Exact dimer ground states of the spin-3/2 Majumdar–Ghosh zigzag chain

Each cell n ∈ ℤ has spins aₙ and bₙ of length 3/2 (ħ = 1), in that order. With Tₙ = aₙ + bₙ,

H = D + λV, D = Σₙ 0.5 Tₙ², V = Σₙ [bₙ·Tₙ₊₁ + aₙ₊₁·Tₙ].

Singlets on these dimers have energy 0. Bracket the range −λ₋ ≤ λ ≤ λ₊ in which no state is lower.

Bounds are rounded outwards (lower ones down, upper ones up). Percentages come from the printed bounds.

If C is a spin, or a sum of spins, outside a dimer of total spin T, and has length at most ℓ, then −r T²/2 ≤ C·T ≤ ℓ T²/2, with r = 1 for ℓ = ½ and ℓ + 1 otherwise, the triplet being the worst case. H ≥ 0 as long as each dimer's term in D pays for its terms in λV.

For λ > 0, the terms of V, grouped by dimer, obey (bₙ₋₁ + aₙ₊₁)·Tₙ ≥ −4 Tₙ²/2, so λ₊ ≥ 1/4. H is also the sum of the translates of

0.25 T₁² + 0.25 T₂² + λ[b₁·T₂ + a₂·T₁],

which on a₁…b₂ first turns negative at |λ| = 0.5000 for total spin 0, 0.2518 for 1, 0.3515 for 2 and 0.5000 for 3 (and no sooner for any other), so λ₊ ≥ 0.251.

Any state with ⟨λV⟩ < 0 wins once |λ| > ⟨D⟩/|⟨V⟩|. Trial states that gained little or nothing are left out. As a product state that repeats every cell, couple b₁ with a₂ to a singlet, so that ⟨b₁·a₂⟩ = −15/4. Per cell this has ⟨D⟩ = 15/4 and ⟨V⟩ = −15/2, so λ₊ ≤ 1/2. The best state of a finite run, with singlets elsewhere, gives λ₊ ≤ 0.3822 on a₁…b₃ (total spin 1). Matrix-product states of bond dimension χ give λ₊ ≤ 0.7873/2.5070 ≤ 0.3141 (χ = 4), 0.7105/2.4431 ≤ 0.2909 (χ = 8), 0.6367/2.2352 ≤ 0.2849 (χ = 16) and 0.6389/2.2464 ≤ 0.2845 (χ = 32). Sharing each term among its copies in a cluster, equally or optimally, gives these lower bounds on λ₊:

best cluster tried of each length | equal shares | optimized | short of 0.2845 by | time
a₁…b₂ | 0.251 | 0.251 | 12% | 0.04 s
a₁…a₃ | 0.224 | 0.258 | 9.3% | 0.09 s
a₁…b₃ | 0.254 | 0.2748 | 3.4% | 0.5 s

So 0.2748 ≤ λ₊ ≤ 0.2845. The lower bound comes from the row a₁…b₃, and the upper from the state with χ = 32, by separate certificates that are not printed.

For λ < 0, the terms of −V, grouped by dimer, obey −(bₙ₋₁ + aₙ₊₁)·Tₙ ≥ −3 Tₙ²/2, so λ₋ ≥ 1/3. H is also the sum of the translates of

0.25 T₁² + 0.25 T₂² + λ[b₁·T₂ + a₂·T₁],

which on a₁…b₂ first turns negative at |λ| = 0.3565 for total spin 1, 0.4249 for 2, 0.4916 for 3 and 0.5544 for 4 (and no sooner for any other), so λ₋ ≥ 0.356.

As a product state that repeats every cell, point a₁, b₁ up. Per cell this has ⟨D⟩ = 6 and ⟨V⟩ = 9, so λ₋ ≤ 2/3. Finite runs give λ₋ ≤ 0.5111 on a₁…b₃ (total spin 1). Matrix-product states give λ₋ ≤ 2.0985/4.1518 ≤ 0.5055 (χ = 4), 1.2022/2.6624 ≤ 0.4516 (χ = 8), 0.4022/1.0228 ≤ 0.3933 (χ = 16) and 0.4544/1.1635 ≤ 0.3906 (χ = 32). Clusters give these lower bounds on λ₋:

best cluster tried of each length | equal shares | optimized | short of 0.3906 by | time
a₁…b₂ | 0.356 | 0.356 | 8.9% | 0.03 s
a₁…a₃ | 0.310 | 0.359 | 8.1% | 0.06 s
a₁…b₃ | 0.340 | 0.366 | 6.3% | 0.5 s

So 0.366 ≤ λ₋ ≤ 0.3906. The lower bound comes from the row a₁…b₃, and the upper from the state with χ = 32, by separate certificates that are not printed.